Cutting a ring of 11 sites into fragments: lower bounds in the attractive Hubbard model

The 11 sites have one orbital each, and the 11 bonds are 1–2–…–11 and 1–11. The Hamiltonian is H = −t Σ hᵢⱼ + U Σ nᵢ↑nᵢ↓, where hᵢⱼ = Σσ (c†ᵢσ cⱼσ + h.c.) hops along a bond. Here t = −1 and U = −6, so energies are in units of |t|.

We bound E₀, the lowest energy of this finite lattice model with 13 electrons, using interacting pieces of at most four sites.

Bounds are rounded outwards (lower ones down, upper ones up). Gaps and percentages come from the printed numbers.

From above, the best determinant found gives −40.245 and a Lanczos vector of spin 1/2 over 152,460 determinants gives E₀ ≤ −41.851, with a hopping energy of −9.01. For a lower bound, put xᵢ = nᵢ − 1 and qᵢ = xᵢ²/2. Since Σxᵢ = 2, the on-site terms equal −6Σqᵢ − 6, and any multiple μ(Σxᵢ − 2) can be subtracted. If H is cut into pieces, E₀ is at least the sum of their lowest eigenvalues, each taken over all electron numbers N and spins S (Anderson's bound).

Start with the stars (a site and its neighbours). Each term is shared equally among those of the 11 pieces that contain it. Here μ = 0, which leaves a constant of −6. Like pieces share a row.

piece | how many | N, S | energy ≥
(1/2)(h₁₂ + h₂₃) − 2(q₁ + q₂ + q₃) | 11 | 2, 0 or 4, 0 | −3.6181

So E₀ ≥ −6 − 11×3.6181 = −45.7991. The pieces' ground states disagree: ⟨q₁⟩ is 0.400 in {1, 2, 11} but 0.443 in {1, 10, 11} (the symmetry-averaged trial state has 0.407). Moving a little of a term to the piece where it contributes the higher energy raises the sum.

The next table tunes the shares, then adds a free-electron piece that spans the whole graph (its minimum is −Σ|one-electron levels|), and then lets overlapping pieces trade terms Sᵢ·Sⱼ, xᵢxⱼ and longer hops that cancel in the sum. Each entry has its own tuned μ.

pieces | how many | sites in each | equal | tuned | free piece | trades | gap/hopping energy | seconds
bonds | 11 | 2 | −48.01 | −48.01 | −47.89 | −47.89 | 67% | 0.1
stars | 11 | 3 | −45.80 | −44.74 | −44.74 | −44.74 | 32% | 0.2
connected sets of four | 11 | 4 | −44.92 | −43.95 | −43.95 | −43.94 | 23% | 0.3

For the connected sets of four, the three steps remove 32%, 0% and 0.3% of the equal shares' gap.

Here is a whole certificate on the connected sets of four, with the shares from the column “tuned” rounded. Here μ = 0.3, which leaves a constant of −5.4. Copies are images under the symmetries of H. A piece's slack is its mean in the symmetry-averaged trial state less its bound.

piece | copies | N, S | energy ≥ | slack
0.26(h₁₂ + h₃₄) + 0.48h₂₃ − 0.13(q₁ + q₄) − 2.87(q₂ + q₃) − 0.04(x₁ + x₄) − 0.11(x₂ + x₃) | 11 | 4, 0 | −3.507 | 0.193

So E₀ ≥ −5.4 − 11×3.507 = −43.977. The best entry in the table of all the cuts gives −43.94 ≤ E₀ ≤ −41.851.